Density-matrix bounds for nitrosamine (H₂NNO) as the N1–N2 bond stretches, (6e, 5o)

The model geometry is planar Cs, with these bond lengths in Å: N1–N2 1.32; N2–O 1.20; N1–H1 1.02; N1–H2 1.01. Angles: O–N2–N1 115°, H1–N1–N2 120°, H2–N1–N2 118°. Dihedral: H1–N1–N2–O 0°. From there N1–N2 is set to r = 1.1, 1.32, 1.6, 1.9 and 2.2 Å, the pieces moving rigidly. At each point H is the Coulomb Hamiltonian of 6 electrons in the 5 natural orbitals of a ¹A′ CASSCF/cc-pVDZ solution, with 9 inner orbitals (9 a′) kept full. This finite model is defined by its integrals in double precision, and its lower bounds say nothing about the continuum.

Orbitals at 1.32 Å (Cs labels; main atomic weights):
1 (a″): π(N1–N2); N1 2p 75%, N2 2p 24%
2 (a′): σ(N1–N2); N2 2p 45%, N1 2p 40%
3 (a″): π(N2–O); O 2p 66%, N2 2p 22%
4 (a″): π*(N1–N2, N2–O); N2 2p 53%, O 2p 32%
5 (a′): σ*(N1–N2); N2 2p 36%, N1 2p 30%, N1 2s 15%

E(r) is H's lowest singlet eigenvalue, in millihartree (mEh) from −184.843 hartree. The correlation energy will mean its depth below the restricted Hartree–Fock solution of H that is reached from Φ, the closed-shell determinant of these orbitals with most weight in that state. How do the lower bounds hold up along this path, and do MP2 or coupled cluster fall below them?

Energy bounds are rounded outwards (lower ones down, upper ones up), and MP2, CCSD and CCSD(T) energies towards E. The bounds' gaps, and the percentages that follow, come from the printed numbers.

⟨H⟩ is linear in the one- and two-electron density matrices (the moments), so its minimum under conditions that every state obeys is a lower bound, here certified in interval arithmetic. The minimizing moments are called the optimum. With annihilators a, occupations n = a†a and their total N, ⟨B†B⟩ ≥ 0 for any linear combination B of monomials aa (D), a†a† (Q) or a†a (G). For aaa (T1) or a†aa (T2), the three-electron terms cancel in ⟨B†B + BB†⟩ ≥ 0. The moments are spin-invariant, and obey the sum rules ⟨X(N − 6)⟩ = ⟨XS_z⟩ = 0 for X = 1 or a†a.

Full CI gives the trial state Ψ (¹A′), which is numerically exact, so the gaps below are the lower bounds' own slack.
r | natural occupations | weight of Φ | correlation energy | E ≤
1.1 Å | 1.99 1.99 1.95 0.06 0.01 | 0.96 | 54.9 | 3.772
1.32 Å | 1.99 1.98 1.92 0.09 0.02 | 0.94 | 72.7 | −74.194
1.6 Å | 1.98 1.94 1.90 0.11 0.06 | 0.91 | 90.8 | −46.602
1.9 Å | 1.97 1.90 1.85 0.15 0.13 | 0.86 | 112 | −2.715
2.2 Å | 1.97 1.89 1.69 0.31 0.14 | 0.78 | 141 | 27.558

Lower bounds, with each gap as a share of the correlation energy:
r | DQ | DQG | DQG+T1 | DQG+T1+T2
1.1 Å | −68.8 (132%) | 2.801 (1.8%) | 3.488 (0.52%) | 3.742 (0.055%)
1.32 Å | −170.9 (133%) | −75.647 (2.0%) | −74.769 (0.79%) | −74.292 (0.13%)
1.6 Å | −187.6 (155%) | −48.99 (2.6%) | −47.788 (1.3%) | −46.776 (0.19%)
1.9 Å | −198.4 (175%) | −5.76 (2.7%) | −4.392 (1.5%) | −2.865 (0.13%)
2.2 Å | −214 (171%) | 24.60 (2.1%) | 26.095 (1.0%) | 27.514 (0.031%)
mean seconds | 0.03 | 0.06 | 0.09 | 0.3

Next is the DQG optimum, uncertified. An eigenvalue is the least value of a condition's mean square over B with coefficients of norm 1 (– if above −10⁻⁵).
r | DQG gap | largest difference from Ψ's occupations | T1 eigenvalue | T2 eigenvalue | gap closed by T1
1.1 Å | 0.971 | 0.0011 | −0.0011 | −0.0016 | 71%
1.32 Å | 1.453 | 0.0020 | −0.0019 | −0.0029 | 60%
1.6 Å | 2.388 | 0.0055 | −0.0040 | −0.0063 | 50%
1.9 Å | 3.045 | 0.011 | −0.0096 | −0.014 | 45%
2.2 Å | 2.958 | 0.028 | −0.013 | −0.023 | 51%

At 1.32 Å, Ψ has the leading weights |22200⟩ 0.942, |22020⟩ 0.038, |11211⟩ 0.0085 (digits are occupations of that point's natural orbitals, in order). The DQG optimum violates T2, for example on orbitals 2 [σ(N1–N2)], 4 [π*(N1–N2, N2–O)] and 5 [σ*(N1–N2)]. For B = a†₄↓a₅↑a₂↑ (braces are anticommutators), {B†, B} = n₂↑(1−n₄↓)n₅↑ + (1−n₂↑)n₄↓(1−n₅↑) = n₄↓ − n₂↑n₄↓ + n₂↑n₅↑ − n₄↓n₅↑ has the mean 0.0003 in Ψ, but −0.0008 in that optimum. Alone, this inequality gives E ≥ −75.606, closing 2.8% of the gap.

That optimum also violates T1, for example on orbitals 1 [π(N1–N2)], 3 [π(N2–O)] and 4 [π*(N1–N2, N2–O)]. Take B₁ = a₃↓a₃↑a₁↑ and B₂ = a₄↓a₄↑a₁↑.
rounded mean of | Ψ | DQG
{B₁†, B₁} = n₁↑n₃↑n₃↓ + (1−n₁↑)(1−n₃↑)(1−n₃↓) = 1 − n₁↑ − n₃↑ − n₃↓ + n₁↑n₃↑ + n₁↑n₃↓ + n₃↑n₃↓ | 0.9535 | 0.9534
{B₂†, B₂} = n₁↑n₄↑n₄↓ + (1−n₁↑)(1−n₄↑)(1−n₄↓) | 0.0393 | 0.0382
{B₁†, B₂} = [n₁↑ + (1−n₁↑)]a†₃↑a†₃↓a₄↓a₄↑ = a†₃↑a†₃↓a₄↓a₄↑ | −0.1917 | −0.1927
In the last column the cross term's size exceeds the Cauchy–Schwarz limit √(0.9534×0.0382) = 0.1908. For B = B₁ + 5B₂, ⟨B†B + BB†⟩ = 0.9534 + 25×0.0382 − 10×0.1927 = −0.0186, against 0.0190 in Ψ. Alone, this 2×2 block gives E ≥ −75.630, closing 1.2% of the gap.

At 1.9 Å, where the DQG gap is largest in mEh, Ψ has the leading weights |22200⟩ 0.865, |22020⟩ 0.055, |20202⟩ 0.047. The DQG optimum violates T1, for example on orbitals 1 [N1 2pπ], 2 [π(N2–O)], 3 [σ(N1–N2)], 4 [σ*(N1–N2)] and 5 [π*(N2–O)]. Take B₁ = a₄↑a₂↓a₁↑, B₂ = a₅↑a₃↑a₂↓ and B₃ = a₄↓a₄↑a₃↑.
rounded mean of | Ψ | DQG
{B₁†, B₁} = n₁↑n₂↓n₄↑ + (1−n₁↑)(1−n₂↓)(1−n₄↑) = 1 − n₁↑ − n₂↓ − n₄↑ + n₁↑n₂↓ + n₁↑n₄↑ + n₂↓n₄↑ | 0.0645 | 0.0668
{B₂†, B₂} = n₂↓n₃↑n₅↑ + (1−n₂↓)(1−n₃↑)(1−n₅↑) | 0.0081 | 0.0118
{B₃†, B₃} = n₃↑n₄↑n₄↓ + (1−n₃↑)(1−n₄↑)(1−n₄↓) | 0.0006 | 0.0023
{B₁†, B₂} = −[n₂↓ + (1−n₂↓)]a†₁↑a†₄↑a₅↑a₃↑ = −a†₁↑a†₄↑a₅↑a₃↑ | 0.0220 | 0.0270
{B₁†, B₃} = −[n₄↑ + (1−n₄↑)]a†₁↑a†₂↓a₄↓a₃↑ = −a†₁↑a†₂↓a₄↓a₃↑ | 0.0001 | 0.0030
{B₂†, B₃} = −[n₃↑ + (1−n₃↑)]a†₂↓a†₅↑a₄↓a₄↑ = −a†₂↓a†₅↑a₄↓a₄↑ | 0.0000 | −0.0064
For B = B₁ − 2B₂ − 2B₃, the last column gives ⟨B†B + BB†⟩ = 0.0668 + 4×0.0118 + 4×0.0023 − 4×0.0270 − 4×0.0030 − 8×0.0064 = −0.0480, against 0.0109 in Ψ. Alone, this 3×3 block gives E ≥ −5.59, closing 5.6% of the gap.

That optimum also violates T2, for example on orbitals 2 [π(N2–O)], 4 [σ*(N1–N2)] and 5 [π*(N2–O)]. Take B₁ = a†₄↓a₅↑a₂↑ and B₂ = a†₂↓a₄↑a₂↑.
rounded mean of | Ψ | DQG
{B₁†, B₁} = n₂↑(1−n₄↓)n₅↑ + (1−n₂↑)n₄↓(1−n₅↑) = n₄↓ − n₂↑n₄↓ + n₂↑n₅↑ − n₄↓n₅↑ | 0.0061 | 0.0080
{B₂†, B₂} = n₂↑(1−n₂↓)n₄↑ + (1−n₂↑)n₂↓(1−n₄↑) | 0.0006 | 0.0005
{B₁†, B₂} = [n₂↑ + (1−n₂↑)]a†₂↓a†₅↑a₄↓a₄↑ = a†₂↓a†₅↑a₄↓a₄↑ | 0.0000 | 0.0064
In the last column the cross term's size exceeds the Cauchy–Schwarz limit √(0.0080×0.0005) = 0.0020. For B = B₁ − B₂, ⟨B†B + BB†⟩ = 0.0080 + 0.0005 − 2×0.0064 = −0.0043, against 0.0067 in Ψ. Alone, this 2×2 block gives E ≥ −5.64, closing 3.9% of the gap.

At 2.2 Å, Ψ has the leading weights |22200⟩ 0.784, |22020⟩ 0.128, |20202⟩ 0.045. The DQG optimum violates T2, for example on orbitals 2 [π(N2–O)], 4 [σ*(N1–N2)] and 5 [π*(N2–O)]. Take B₁ = a†₄↓a₅↑a₂↑ and B₂ = a†₂↓a₄↑a₂↑.
rounded mean of | Ψ | DQG
{B₁†, B₁} = n₂↑(1−n₄↓)n₅↑ + (1−n₂↑)n₄↓(1−n₅↑) = n₄↓ − n₂↑n₄↓ + n₂↑n₅↑ − n₄↓n₅↑ | 0.0064 | 0.0123
{B₂†, B₂} = n₂↑(1−n₂↓)n₄↑ + (1−n₂↑)n₂↓(1−n₄↑) | 0.0008 | 0.0004
{B₁†, B₂} = [n₂↑ + (1−n₂↑)]a†₂↓a†₅↑a₄↓a₄↑ = a†₂↓a†₅↑a₄↓a₄↑ | 0.0001 | 0.0092
In the last column the cross term's size exceeds the Cauchy–Schwarz limit √(0.0123×0.0004) = 0.0022. For B = B₁ − B₂, ⟨B†B + BB†⟩ = 0.0123 + 0.0004 − 2×0.0092 = −0.0057, against 0.0070 in Ψ. Alone, this 2×2 block, the better of two tried, gives E ≥ 24.71, closing 3.7% of the gap.

MP2, CCSD (iterated from the CISD amplitudes) and CCSD(T) are floating-point values for the same H, on the restricted Hartree–Fock solution that Φ relaxes to.
r | HOMO–LUMO gap (hartree) | MP2 | CCSD | CCSD(T)
1.1 Å | 0.73 | 17.4 | 4.46 | 3.918
1.32 Å | 0.65 | −51.5 | −72.74 | −73.91
1.6 Å | 0.58 | −13.4 | −44.3 | −45.90
1.9 Å | 0.50 | 44.1 | 1.3 | −0.7
2.2 Å | 0.42 | 91.6 | 30.9 | 29.8
All the values shown lie above the upper bounds, and so above E.

One point's lower bound and another's upper bound enclose E(2.2 Å) − E(1.32 Å), which the trial energies put at 101.752.
conditions | at least | at most | width over that
DQG | 24.60 − (−74.194) = 98.794 | 27.558 − (−75.647) = 103.205 | 4.3%
DQG+T1 | 26.095 − (−74.194) = 100.289 | 27.558 − (−74.769) = 102.327 | 2.0%
DQG+T1+T2 | 27.514 − (−74.194) = 101.708 | 27.558 − (−74.292) = 101.85 | 0.14%
DQG proves that 1.32 Å is the lowest of these points in this orbital space, whereas DQ cannot rule out 1.6 Å, 1.9 Å or 2.2 Å.